Density-matrix bounds for cyclic CH₄BN as the C–N bond stretches, (6e, 6o)

The model geometry is Cs, with these bond lengths in Å: C–N 1.46; B–C 1.57; B–N 1.35; C–H1, C–H2 1.10; N–H3 1.01; B–H4 1.19. Angles: H1–C–N 117°, H3–N–C 135°, H4–B–C 156°. Dihedrals: H1–C–N–B 111°, B–C–N–H3 180°, H4–B–C–N 180°. From there C–N is set to r = 1.46, 1.6, 1.8, 1.9, 2.1 and 2.3 Å, with the other exactly given coordinates fixed. At each point H is the Coulomb Hamiltonian of 6 electrons in the 6 natural orbitals of a ¹A′ CASSCF/cc-pVDZ solution, with 8 inner orbitals (7 a′, 1 a″) kept full. This finite model is defined by its integrals in double precision, and its lower bounds say nothing about the continuum.

Orbitals at 1.46 Å (Cs labels; main atomic weights):
1 (a′): σ(N–H3); N 2p 45%, H3 1s 37%
2 (a′): σ(C–N); N 2p 52%, C 2p 36%
3 (a″): mixed; N 2p 78%, B 2p 18%
4 (a″): mixed; B 2p 47%, N 2p 18%, non-valence 29%
5 (a′): σ*(C–N); C 2p 37%, N 2p 23%, N 2s 13%
6 (a′): σ*(N–H3); H3 1s 52%, N 2p 29%

E(r) is H's lowest singlet eigenvalue, in millihartree (mEh) from −119.296 hartree. The correlation energy will mean its depth below the restricted Hartree–Fock solution of H that is reached from Φ, the closed-shell determinant of these orbitals with most weight in that state. How do the lower bounds hold up along this path, and do MP2 or coupled cluster fall below them?

Energy bounds are rounded outwards (lower ones down, upper ones up), and MP2, CCSD and CCSD(T) energies towards E. The bounds' gaps, and the percentages that follow, come from the printed numbers.

⟨H⟩ is linear in the one- and two-electron density matrices (the moments), so its minimum under conditions that every state obeys is a lower bound, here certified in interval arithmetic. The minimizing moments are called the optimum. With annihilators a, occupations n = a†a and their total N, ⟨B†B⟩ ≥ 0 for any linear combination B of monomials aa (D), a†a† (Q) or a†a (G). For aaa (T1) or a†aa (T2), the three-electron terms cancel in ⟨B†B + BB†⟩ ≥ 0. The moments are spin-invariant, and obey the sum rules ⟨X(N − 6)⟩ = ⟨XS_z⟩ = 0 for X = 1 or a†a.

Full CI gives the trial state Ψ (¹A′), which is numerically exact, so the gaps below are the lower bounds' own slack.
r | natural occupations | weight of Φ | correlation energy | E ≤
1.46 Å | 1.98 1.97 1.97 0.03 0.03 0.02 | 0.96 | 77.9 | −78.140
1.6 Å | 1.98 1.97 1.96 0.04 0.03 0.02 | 0.96 | 84.3 | −75.494
1.8 Å | 1.98 1.96 1.94 0.07 0.03 0.02 | 0.94 | 94.6 | −56.191
1.9 Å | 1.98 1.96 1.91 0.09 0.04 0.02 | 0.93 | 101 | −44.411
2.1 Å | 1.98 1.96 1.83 0.17 0.04 0.02 | 0.89 | 116 | −20.928
2.3 Å | 1.98 1.97 1.65 0.35 0.03 0.02 | 0.80 | 141 | 1.325

Lower bounds, with each gap as a share of the correlation energy:
r | DQ | DQG | DQG+T1 | DQG+T1+T2
1.46 Å | −402 (416%) | −81.94 (4.9%) | −79.379 (1.6%) | −78.369 (0.29%)
1.6 Å | −421 (410%) | −79.85 (5.2%) | −76.987 (1.8%) | −75.783 (0.34%)
1.8 Å | −425 (390%) | −61.51 (5.6%) | −58.070 (2.0%) | −56.575 (0.41%)
1.9 Å | −419 (371%) | −50.31 (5.8%) | −46.44 (2.0%) | −44.839 (0.42%)
2.1 Å | −396 (323%) | −28.01 (6.1%) | −23.09 (1.9%) | −21.367 (0.38%)
2.3 Å | −365 (260%) | −6.06 (5.2%) | −0.480 (1.3%) | 1.013 (0.22%)
mean seconds | 0.02 | 0.04 | 0.09 | 0.4

Next is the DQG optimum, uncertified. An eigenvalue is the least value of a condition's mean square over B with coefficients of norm 1 (– if above −10⁻⁵).
r | DQG gap | largest difference from Ψ's occupations | T1 eigenvalue | T2 eigenvalue | gap closed by T1
1.46 Å | 3.80 | 0.0030 | −0.0042 | −0.0055 | 67%
1.6 Å | 4.356 | 0.0036 | −0.0048 | −0.0063 | 66%
1.8 Å | 5.319 | 0.0059 | −0.0056 | −0.0076 | 65%
1.9 Å | 5.899 | 0.0078 | −0.0060 | −0.0086 | 66%
2.1 Å | 7.082 | 0.010 | −0.0069 | −0.011 | 69%
2.3 Å | 7.385 | 0.0063 | −0.0066 | −0.013 | 76%

At 1.46 Å, Ψ has the leading weights |222000⟩ 0.964, |220200⟩ 0.0081, |202020⟩ 0.0071 (digits are occupations of that point's natural orbitals, in order). The DQG optimum violates T1, for example on orbitals 1 [σ(N–H3)], 2 [σ(C–N)], 5 [σ*(C–N)] and 6 [σ*(N–H3)]. Take B₁ = a₆↑a₅↑a₁↓ and B₂ = a₅↓a₅↑a₂↑ (braces are anticommutators).
rounded mean of | Ψ | DQG
{B₁†, B₁} = n₁↓n₅↑n₆↑ + (1−n₁↓)(1−n₅↑)(1−n₆↑) = 1 − n₁↓ − n₅↑ − n₆↑ + n₁↓n₅↑ + n₁↓n₆↑ + n₅↑n₆↑ | 0.0027 | 0.0016
{B₂†, B₂} = n₂↑n₅↑n₅↓ + (1−n₂↑)(1−n₅↑)(1−n₅↓) | 0.0008 | 0.0004
{B₁†, B₂} = [n₅↑ + (1−n₅↑)]a†₁↓a†₆↑a₅↓a₂↑ = a†₁↓a†₆↑a₅↓a₂↑ | −0.0005 | −0.0024
In the last column the cross term's size exceeds the Cauchy–Schwarz limit √(0.0016×0.0004) = 0.0008. For B = B₁ + B₂, ⟨B†B + BB†⟩ = 0.0016 + 0.0004 − 2×0.0024 = −0.0028, against 0.0025 in Ψ. Alone, this 2×2 block gives E ≥ −81.81, closing 3.4% of the gap.

That optimum also violates T2, for example on orbitals 1 [σ(N–H3)], 2 [σ(C–N)], 5 [σ*(C–N)] and 6 [σ*(N–H3)]. Take B₁ = a†₁↓a₅↓a₁↑ and B₂ = a†₂↑a₆↑a₁↑.
rounded mean of | Ψ | DQG
{B₁†, B₁} = n₁↑(1−n₁↓)n₅↓ + (1−n₁↑)n₁↓(1−n₅↓) = n₁↓ − n₁↑n₁↓ + n₁↑n₅↓ − n₁↓n₅↓ | 0.0031 | 0.0018
{B₂†, B₂} = n₁↑(1−n₂↑)n₆↑ + (1−n₁↑)n₂↑(1−n₆↑) | 0.0018 | 0.0004
{B₁†, B₂} = −[n₁↑ + (1−n₁↑)]a†₂↑a†₅↓a₆↑a₁↓ = −a†₂↑a†₅↓a₆↑a₁↓ | 0.0005 | 0.0024
In the last column the cross term's size exceeds the Cauchy–Schwarz limit √(0.0018×0.0004) = 0.0008. For B = B₁ − B₂, ⟨B†B + BB†⟩ = 0.0018 + 0.0004 − 2×0.0024 = −0.0026, against 0.0039 in Ψ. Alone, this 2×2 block gives E ≥ −81.84, closing 2.6% of the gap.

At 2.3 Å, where the DQG gap is largest in mEh, Ψ has the leading weights |222000⟩ 0.802, |220200⟩ 0.166, |202020⟩ 0.0083. The DQG optimum violates T2, for example on orbitals 2, 3 [mixed], 4 [σ*(C–N)] and 5 [mixed]. Take B₁ = a†₂↓a₄↑a₃↑ and B₂ = a†₄↓a₅↑a₄↑.
rounded mean of | Ψ | DQG
{B₁†, B₁} = (1−n₂↓)n₃↑n₄↑ + n₂↓(1−n₃↑)(1−n₄↑) = n₂↓ − n₂↓n₃↑ − n₂↓n₄↑ + n₃↑n₄↑ | 0.0008 | 0.0000
{B₂†, B₂} = n₄↑(1−n₄↓)n₅↑ + (1−n₄↑)n₄↓(1−n₅↑) | 0.0023 | −0.0007
{B₁†, B₂} = −[n₄↑ + (1−n₄↑)]a†₃↑a†₄↓a₅↑a₂↓ = −a†₃↑a†₄↓a₅↑a₂↓ | 0.0003 | 0.0026
The last column's −0.0007 for B₂ is already impossible, and the cross term makes it worse. For B = B₁ − B₂, ⟨B†B + BB†⟩ = 0.0000 − 0.0007 − 2×0.0026 = −0.0059, against 0.0025 in Ψ. Alone, this 2×2 block gives E ≥ −5.88, closing 2.4% of the gap.

That optimum also violates T1, for example on orbitals 2, 3 [mixed], 4 [σ*(C–N)] and 5 [mixed]. Take B₁ = a₅↑a₂↓a₂↑ and B₂ = a₄↓a₃↑a₂↑.
rounded mean of | Ψ | DQG
{B₁†, B₁} = n₂↑n₂↓n₅↑ + (1−n₂↑)(1−n₂↓)(1−n₅↑) = 1 − n₂↑ − n₂↓ − n₅↑ + n₂↑n₂↓ + n₂↑n₅↑ + n₂↓n₅↑ | 0.0003 | 0.0000
{B₂†, B₂} = n₂↑n₃↑n₄↓ + (1−n₂↑)(1−n₃↑)(1−n₄↓) | 0.0018 | −0.0007
{B₁†, B₂} = [n₂↑ + (1−n₂↑)]a†₂↓a†₅↑a₄↓a₃↑ = a†₂↓a†₅↑a₄↓a₃↑ | −0.0003 | −0.0026
The last column's −0.0007 for B₂ is already impossible, and the cross term makes it worse. For B = B₁ + B₂, ⟨B†B + BB†⟩ = 0.0000 − 0.0007 − 2×0.0026 = −0.0059, against 0.0015 in Ψ. Alone, this 2×2 block gives E ≥ −5.91, closing 2.0% of the gap.

MP2, CCSD (iterated from the CISD amplitudes) and CCSD(T) are floating-point values for the same H, on the restricted Hartree–Fock solution that Φ relaxes to.
r | HOMO–LUMO gap (hartree) | MP2 | CCSD | CCSD(T)
1.46 Å | 1.02 | −67.8 | −77.78 | −77.86
1.6 Å | 0.93 | −64.1 | −75.02 | −75.12
1.8 Å | 0.75 | −43.0 | −55.51 | −55.61
1.9 Å | 0.68 | −29.9 | −43.61 | −43.69
2.1 Å | 0.50 | −1.0 | −19.86 | −19.93
2.3 Å | 0.37 | 33.2 | 2.50 | 2.41
All the values shown lie above the upper bounds, and so above E.

One point's lower bound and another's upper bound enclose E(2.3 Å) − E(1.46 Å), which the trial energies put at 79.465.
conditions | at least | at most | width over that
DQG | −6.06 − (−78.140) = 72.08 | 1.325 − (−81.94) = 83.265 | 14%
DQG+T1 | −0.480 − (−78.140) = 77.66 | 1.325 − (−79.379) = 80.704 | 3.8%
DQG+T1+T2 | 1.013 − (−78.140) = 79.153 | 1.325 − (−78.369) = 79.694 | 0.68%
DQG+T1 proves that 1.46 Å is the lowest of these points in this orbital space, whereas DQG cannot rule out 1.6 Å.